Error bounds on the spin population of H in BH₃⁻

BH₃⁻ is trigonal planar, in the yz plane with one bond along z. It has B–H = 1.23 Å. Ĥ is the Coulomb Hamiltonian of 7 electrons (2 more are frozen) in 7 orbitals: 2a₁′² 1e′⁴ 1a₂″¹ of Hartree–Fock (ROHF) in aug-cc-pVDZ, and the 3 virtual combinations closest to the STO-3G space. Its rounded integrals define a finite-basis problem, not the continuum one. Energies are in mEh, with totals counted from E(ROHF) = −26.363 Eh. The spin-averaged Fock levels are 2a₁′ −473 (52% on H), 1e′ −268 (58% on H), 1a₂″ 126, 3a₁′ 800 (52% on B) and 2e′ 882 (58% on B). Percentages are uncertified weights of orbitals on sets of like atoms and, below, of vectors in excitations i → a of the ROHF determinant (only the largest are listed).

ψ is the lowest of 188 ²B₁ states (in C₂v), and A is the spin population of H, n↑ − n↓ on that atom for the largest S_z, averaged over the 3 such atoms. Operators are projected on these states. Atomic orbitals are the valence STO-3G functions, projected on the active orbitals and Löwdin-orthogonalized. Enclose ⟨A⟩ in ψ from the means E, a and standard deviations σ, Δ of Ĥ, A in trial states φ: configuration interaction truncated by excitation rank. A sharp floor under the second level may be used. Bounds are rounded outwards. Widths are taken from the printed bounds; other table entries, intermediate steps and diagnostics use unrounded values.

As an exception, ratios quoted in the text come from the printed numbers. Bounds on sin θ and the margin after ± are rounded up, and the worst-case cos θ down.

The one-electron matrix of n↑ has the rounded eigenvalues 0 (×4), 0.333 (×3). Filling the unrounded ones from either end with 4 up spins and 3 down spins gives A₋ = −1 ≤ A ≤ A₊ = 1. The determinant's Δ² = 0.234² is 66% 1e′ → 2e′ and 34% 2a₁′ → 3a₁′, and its σ² = 258² is 34% 2a₁′ 1e′ → 3a₁′ 2e′, 33% 1e′² → 2e′² and 9.3% 1e′² → 3a₁′ 2e′. The second ²B₁ level (65% 1e′ → 3a₁′), rounded down, is β = 564. A verified Cholesky factorization of Ĥ − β plus a rank-one term proves that only ψ lies below it (this step needs the whole matrix, and is not timed below).

Write ψ = φ cos θ + χ sin θ, with χ ⊥ φ. Any admixture of levels above β adds to the spread of φ's energy, so (Temple, Eckart) tan θ ≤ σ/(β − E), which for CIS is 257.3/(564 + 0.8): at worst, sin θ = 0.4146 and cos θ = 0.9100. If B ⪰ 0 has mean b in φ, Cauchy–Schwarz gives ⟨B⟩ ≥ ⟨ψ|B|φ⟩²/b ≥ (b cos θ − Δ sin θ)²/b for a positive bracket (Weinhold). Here a = −0.014 and Δ = 0.2268. For B = A + 1 the bracket is 0.986×0.9100 − 0.2268×0.4146 = 0.803, so ⟨A⟩ ≥ −1 + 0.803²/0.986 ≈ −0.35. For B = 1 − A the bracket is 1.014×0.9100 − 0.2268×0.4146 = 0.829, so ⟨A⟩ ≤ 1 − 0.829²/1.014 ≈ 0.33. Without Δ, the bound a ± (A₊ − A₋) sin θ = −0.014 ± 0.830 is 2.4 times as wide.

The same steps for each trial state, with the milliseconds taken to find it, give:
φ | dimension | ms | E | σ | a | Δ | sin θ ≤ | lower | upper
ROHF | 1 | <0.1 | 0.0 | 258 | 0.000 | 0.234 | 0.417 | −0.35 | 0.35
CIS | 11 | 0.2 | −0.8 | 257 | −0.014 | 0.227 | 0.415 | −0.35 | 0.33
CISD | 57 | 0.4 | −41.6 | 49.7 | −0.015 | 0.249 | 0.0819 | −0.063 | 0.032
CISDT | 131 | 1 | −41.8 | 45.3 | −0.016 | 0.249 | 0.0746 | −0.059 | 0.026
CISDTQ | 177 | 2 | −42.5 | 4.52 | −0.0164 | 0.249 | 0.00745 | −0.0202 | −0.0126
CISDTQ5 | 187 | 3 | −42.5 | 3.48 | −0.0164 | 0.249 | 0.00574 | −0.0194 | −0.0135

⟨A⟩ is negative, as CISDTQ is the first to prove, which no single ROHF determinant can reproduce. The width at CISDTQ5 is 36% of 0.0164, the distance from ROHF's 0 to the uncertified true −0.0164.

Diagonalization (uncertified) gives E₀ = −42.47 and ⟨A⟩ = −0.01641, and locates the slack. For some of the trial states, the table compares the bound on sin θ that an exact E₀ would allow with the true value, and then shows what the error χ is made of and how much it changes ⟨A⟩:
φ | E − E₀ | Eckart's √((E − E₀)/(β − E₀)) | true sin θ | χ | unsigned cosine of χ and (A − a)φ | linear term, sin 2θ ⟨χ, Aφ⟩ | ⟨A⟩ − a
CIS | 42 | 0.27 | 0.16 | 99% doubles | 0.033 | −0.0024 | −0.0025
CISD | 0.84 | 0.038 | 0.017 | 69% quadruples | 0.11 | −0.0010 | −0.0010
CISDT | 0.66 | 0.033 | 0.015 | 96% quadruples | 0.012 | −8.7×10⁻⁵ | −8.6×10⁻⁵
CISDTQ | 0.0045 | 0.0028 | 0.0010 | 53% 6-fold excitations | 0.016 | −8.1×10⁻⁶ | −8.2×10⁻⁶
CISDTQ5 | 0.0026 | 0.0021 | 0.00074 | 99% 6-fold excitations | 0.0013 | −4.9×10⁻⁷ | −4.9×10⁻⁷

At CISD, the bound on sin θ is 4.8 times the truth: it allows for an error only 606 above E₀, while the root-mean-square excitation is 2840. For CISD, (A − a)φ is 98% singles and χ mainly quadruples, and taking the two as parallel overstates the linear term 9.1-fold.

With CISDTQ5's sin θ ≤ 0.00574, other observables are bounded too:
observable | range | ROHF | a | Δ | lower | upper
electron repulsion, Σ1/r_ij over pairs of the 7 active electrons (in Eh) | [6.4, 9.89] | 6.997 | 6.928 | 0.530 | 6.922 | 6.935
B–H spin correlation, the scalar product of the valence spins on the two atoms, averaged over the 3 such bonds | [−1.5, 0] | −0.369 | −0.4586 | 0.419 | −0.4635 | −0.4537

Varying B–H, with new orbitals, CISDTQ5 gives:
B–H | β − E | σ | sin θ ≤ | range | a | Δ | lower | upper
1.10 Å | 740 | 2.53 | 0.00342 | [−1, 1] | −0.0106 | 0.250 | −0.0123 | −0.0088
1.23 Å | 606 | 3.48 | 0.00574 | [−1, 1] | −0.0164 | 0.249 | −0.0194 | −0.0135
1.40 Å | 458 | 4.88 | 0.0107 | [−1, 1] | −0.029 | 0.244 | −0.034 | −0.023
1.70 Å | 281 | 7.24 | 0.0258 | [−1, 1] | −0.056 | 0.223 | −0.068 | −0.043
2.00 Å | 170 | 8.93 | 0.0524 | [−1, 1] | −0.075 | 0.197 | −0.098 | −0.051

So ⟨A⟩ falls at each step up to 1.70 Å.